Is the CCSD density matrix that of any state? Lithioacetylene (LiCCH) with C1–C2 at 2.1 Å, (6e, 9o)

The model geometry is linear, with these bond lengths in Å: C1–C2 1.23; Li–C2 1.89; C1–H 1.08. From there C1–C2 is set to 2.1 Å, the pieces moving rigidly. H is the Coulomb Hamiltonian of 6 electrons in the 9 natural orbitals of a ¹A₁ CASSCF/cc-pVDZ solution, with 5 inner orbitals (5 a₁) kept full. This finite model is defined by its integrals in double precision, and its lower bounds say nothing about the continuum.

Orbitals (C2v labels; main atomic weights; outer means beyond the valence shells):
1 (a₁): σ(C1–C2); C2 2p 35%, C1 2s 31%, C1 2p 31%
2 (b₁), 3 (b₂): π(C1–C2); C2 2p 50%, C1 2p 47%
4 (b₁), 5 (b₂): π*(C1–C2); C1 2p 52%, C2 2p 46%
6 (a₁): σ*(C1–C2); C2 2p 53%, C1 2s 21%
7 (a₁): partly outer σ
8 (b₁), 9 (b₂): outer C1 pπ

The determinant Φ with occupations |222000000⟩ lies at −83.2697 hartree. E is H's lowest singlet eigenvalue, in millihartree (mEh) from there, and −E will be called the correlation energy. Which positivity conditions do the CCSD moments break, and does that take the CCSD energy below E?

Energy bounds are rounded outwards (lower ones down, upper ones up), and the Hartree–Fock, MP2, CCSD and CCSD(T) energies towards E. The bounds' gaps, and the percentages that follow, come from the printed numbers.

⟨H⟩ is linear in the one- and two-electron density matrices (the moments), so its minimum under conditions that every state obeys is a lower bound, here certified in interval arithmetic. The minimizing moments are called the optimum. With annihilators a, occupations n = a†a and their total N, ⟨B†B⟩ ≥ 0 for any linear combination B of monomials aa (D), a†a† (Q) or a†a (G). For aaa (T1) or a†aa (T2), the three-electron terms cancel in ⟨B†B + BB†⟩ ≥ 0. The moments are spin-invariant, and obey the sum rules ⟨X(N − 6)⟩ = ⟨XS_z⟩ = 0 for X = 1 or a†a.

Full CI (678 ¹A₁ functions) gives a state Ψ with the leading weights |222000000⟩ 0.510, |202200000⟩ 0.108, |220020000⟩ 0.108, |211110000⟩ 0.106, |200220000⟩ 0.036, |112101000⟩ 0.031. Ψ proves E ≤ −289.86 and is numerically exact, so a lower bound's gap to that is its own slack. MP2, CCSD (iterated from the CISD amplitudes) and CCSD(T) are floating-point values for the same H, on the restricted Hartree–Fock solution that Φ relaxes to. Its HOMO–LUMO gap is 0.36 hartree. In mEh from Φ, it lies at −57.88, MP2 at −133.99, CCSD at −272.00 and CCSD(T) at −383.24.

The CCSD moments are symmetrized matrix elements between its left (Λ) and right states. They obey the sum rules and give its energy, but since the two states differ, squares need not be positive. Like the optima, they are uncertified. In this selection, n with no arrow counts both spins, and S is an orbital's spin.
rounded mean of | Ψ | CCSD | DQG+T1+T2 | DQG
n₁ | 1.838 | 1.886 | 1.834 | 1.841
n₂ | 1.502 | 1.701 | 1.510 | 1.507
n₃ | 1.502 | 1.741 | 1.510 | 1.507
n₄ | 0.491 | 0.297 | 0.483 | 0.477
n₅ | 0.491 | 0.255 | 0.483 | 0.477
n₆ | 0.158 | 0.110 | 0.163 | 0.166
n₇ | 0.006 | 0.005 | 0.007 | 0.008
n₈ | 0.006 | 0.002 | 0.006 | 0.008
n₉ | 0.006 | 0.003 | 0.006 | 0.008
a†₄↑a†₄↓a₂↓a₂↑ | −0.331 | −0.273 | −0.325 | −0.325
a†₆↑a†₆↓a₁↓a₁↑ | −0.162 | −0.131 | −0.161 | −0.175
a†₇↑a†₇↓a₁↓a₁↑ | −0.030 | −0.033 | −0.031 | −0.043
S₂·S₃ | −0.075 | −0.128 | −0.079 | −0.080
S₄·S₅ | −0.075 | −0.128 | −0.079 | −0.082

An eigenvalue is the least value of a condition's mean square over B with coefficients of norm 1. For the CCSD moments:
condition | eigenvalue | its operator B
D | −0.11 | 0.84 a₅↓a₅↑ − 0.43 a₄↓a₄↑ + 0.28 a₃↓a₃↑ − 0.14 a₂↓a₂↑ + …
Q | −0.11 | 0.84 a†₃↑a†₃↓ − 0.44 a†₂↑a†₂↓ + 0.28 a†₅↑a†₅↓ − 0.14 a†₄↑a†₄↓ + …
G | −0.19 | 0.49 a†₃↑a₅↑ + 0.49 a†₃↓a₅↓ − 0.39 a†₂↑a₄↑ − 0.39 a†₂↓a₄↓ + 0.16 n₅↑ + …
T1 | −0.14 | 0.51 a₄↑a₃↓a₃↑ − 0.46 a₅↓a₃↑a₂↑ + 0.38 a₅↑a₃↓a₂↑ + 0.37 a₃↓a₃↑a₂↑ − 0.29 a₄↑a₂↓a₂↑ + …
T2 | −0.24 | 0.45 n₅↑a₃↑ + 0.32 n₅↓a₃↑ − 0.28 a†₂↓a₄↓a₃↑ − 0.28 a†₃↓a₅↓a₅↑ − 0.25 a†₄↓a₅↑a₂↓ + …

CCSD violates D, for example on orbitals 3 [π(C1–C2)] and 5 [π*(C1–C2)]. Take B₁ = a₃↓a₃↑ and B₂ = a₅↓a₅↑.
rounded mean of | Ψ | CCSD
B₁†B₁ = n₃↑n₃↓ | 0.672 | 0.768
B₂†B₂ = n₅↑n₅↓ | 0.167 | 0.027
B₁†B₂ = a†₃↑a†₃↓a₅↓a₅↑ | −0.331 | −0.308
In the last column the cross term's size exceeds the Cauchy–Schwarz limit √(0.768×0.027) = 0.144. For B = B₁ + 2B₂, ⟨B†B⟩ = 0.768 + 4×0.027 − 4×0.308 = −0.356, against 0.016 in Ψ.

CCSD violates Q, for example on orbitals 3 [π(C1–C2)] and 5 [π*(C1–C2)]. Take B₁ = a†₅↑a†₅↓ and B₂ = a†₃↑a†₃↓.
rounded mean of | Ψ | CCSD
B₁†B₁ = (1−n₅↑)(1−n₅↓) = 1 − n₅↑ − n₅↓ + n₅↑n₅↓ | 0.676 | 0.771
B₂†B₂ = (1−n₃↑)(1−n₃↓) = 1 − n₃↑ − n₃↓ + n₃↑n₃↓ | 0.170 | 0.028
B₁†B₂ = a₅↓a₅↑a†₃↑a†₃↓ = a†₃↑a†₃↓a₅↓a₅↑ | −0.331 | −0.308
In the last column the cross term's size exceeds the Cauchy–Schwarz limit √(0.771×0.028) = 0.147. For B = B₁ + 2B₂, ⟨B†B⟩ = 0.771 + 4×0.028 − 4×0.308 = −0.349, against 0.032 in Ψ.

CCSD violates G, for example on orbitals 3 [π(C1–C2)] and 5 [π*(C1–C2)]. Take B₁ = a†₅↑a₃↓ and B₂ = a†₃↑a₅↓.
rounded mean of | Ψ | CCSD
B₁†B₁ = n₃↓(1−n₅↑) = n₃↓ − n₃↓n₅↑ | 0.719 | 0.816
B₂†B₂ = (1−n₃↑)n₅↓ = n₅↓ − n₃↑n₅↓ | 0.214 | 0.073
B₁†B₂ = a†₃↓a₅↑a†₃↑a₅↓ = −a†₃↑a†₃↓a₅↓a₅↑ | 0.331 | 0.308
In the last column the cross term's size exceeds the Cauchy–Schwarz limit √(0.816×0.073) = 0.244. For B = B₁ − 2B₂, ⟨B†B⟩ = 0.816 + 4×0.073 − 4×0.308 = −0.124, against 0.251 in Ψ.

CCSD violates T1, for example on orbitals 3 [π(C1–C2)], 5 [π*(C1–C2)] and 9 [outer C1 pπ]. Take B₁ = a₉↑a₅↓a₅↑ and B₂ = a₉↑a₃↓a₃↑ (braces are anticommutators).
rounded mean of | Ψ | CCSD
{B₁†, B₁} = n₅↑n₅↓n₉↑ + (1−n₅↑)(1−n₅↓)(1−n₉↑) = 1 − n₅↑ − n₅↓ − n₉↑ + n₅↑n₅↓ + n₅↑n₉↑ + n₅↓n₉↑ | 0.674 | 0.770
{B₂†, B₂} = n₃↑n₃↓n₉↑ + (1−n₃↑)(1−n₃↓)(1−n₉↑) | 0.169 | 0.028
{B₁†, B₂} = [n₉↑ + (1−n₉↑)]a†₅↑a†₅↓a₃↓a₃↑ = a†₅↑a†₅↓a₃↓a₃↑ | −0.331 | −0.308
In the last column the cross term's size exceeds the Cauchy–Schwarz limit √(0.770×0.028) = 0.147. For B = B₁ + 2B₂, ⟨B†B + BB†⟩ = 0.770 + 4×0.028 − 4×0.308 = −0.350, against 0.026 in Ψ.

CCSD violates T2, for example on orbitals 3 [π(C1–C2)], 5 [π*(C1–C2)] and 8 [outer C1 pπ]. Take B₁ = a†₈↓a₃↓a₃↑ and B₂ = a†₈↓a₅↓a₅↑.
rounded mean of | Ψ | CCSD
{B₁†, B₁} = n₃↑n₃↓(1−n₈↓) + (1−n₃↑)(1−n₃↓)n₈↓ = n₈↓ + n₃↑n₃↓ − n₃↑n₈↓ − n₃↓n₈↓ | 0.671 | 0.767
{B₂†, B₂} = n₅↑n₅↓(1−n₈↓) + (1−n₅↑)(1−n₅↓)n₈↓ | 0.168 | 0.028
{B₁†, B₂} = [(1−n₈↓) + n₈↓]a†₃↑a†₃↓a₅↓a₅↑ = a†₃↑a†₃↓a₅↓a₅↑ | −0.331 | −0.308
In the last column the cross term's size exceeds the Cauchy–Schwarz limit √(0.767×0.028) = 0.147. For B = B₁ + 2B₂, ⟨B†B + BB†⟩ = 0.767 + 4×0.028 − 4×0.308 = −0.353, against 0.019 in Ψ.

The lower bounds L are:
conditions | L | gap over −E | seconds
DQ | −1605.45 | 454% | 0.4
DQG | −307.40 | 6.1% | 0.5
DQG+T1 | −303.16 | 4.6% | 1.3
DQG+T1+T2 | −293.14 | 1.1% | 8.5
Each comes with an identity ⟨H⟩ − L = a sum of squares, which holds for any moments that obey the sum rules. Split by condition, the certificates found give, in mEh:
certificate | moments | D | Q | G | T1 | T2 | rounding | ⟨H⟩ − L
DQ | Ψ | 1042.36 | 273.22 | – | – | – | 0.01 | 1315.59
DQ | CCSD | 1051.56 | 281.89 | – | – | – | 0.00 | 1333.45
DQG | Ψ | 4.00 | 0.75 | 12.78 | – | – | 0.01 | 17.54
DQG | CCSD | 5.10 | 1.83 | 28.46 | – | – | 0.01 | 35.40
DQG+T1 | Ψ | 2.45 | 0.00 | 8.34 | 2.51 | – | 0.00 | 13.30
DQG+T1 | CCSD | 1.53 | 0.00 | 25.41 | 4.22 | – | 0.00 | 31.16
DQG+T1+T2 | Ψ | 0.11 | 0.00 | 0.11 | 0.00 | 3.05 | 0.01 | 3.28
DQG+T1+T2 | CCSD | 0.80 | 0.00 | 0.37 | 0.00 | 19.97 | 0.00 | 21.14

CCSD is at least 17.86 mEh above E (about 6.2% of −E), although no state has its moments. DQG already shows that CCSD(T) is below E, and DQG+T1+T2 puts it at least 90.10 mEh below (about 31% of −E). MP2 is at least 155.87 mEh above E (about 54% of −E).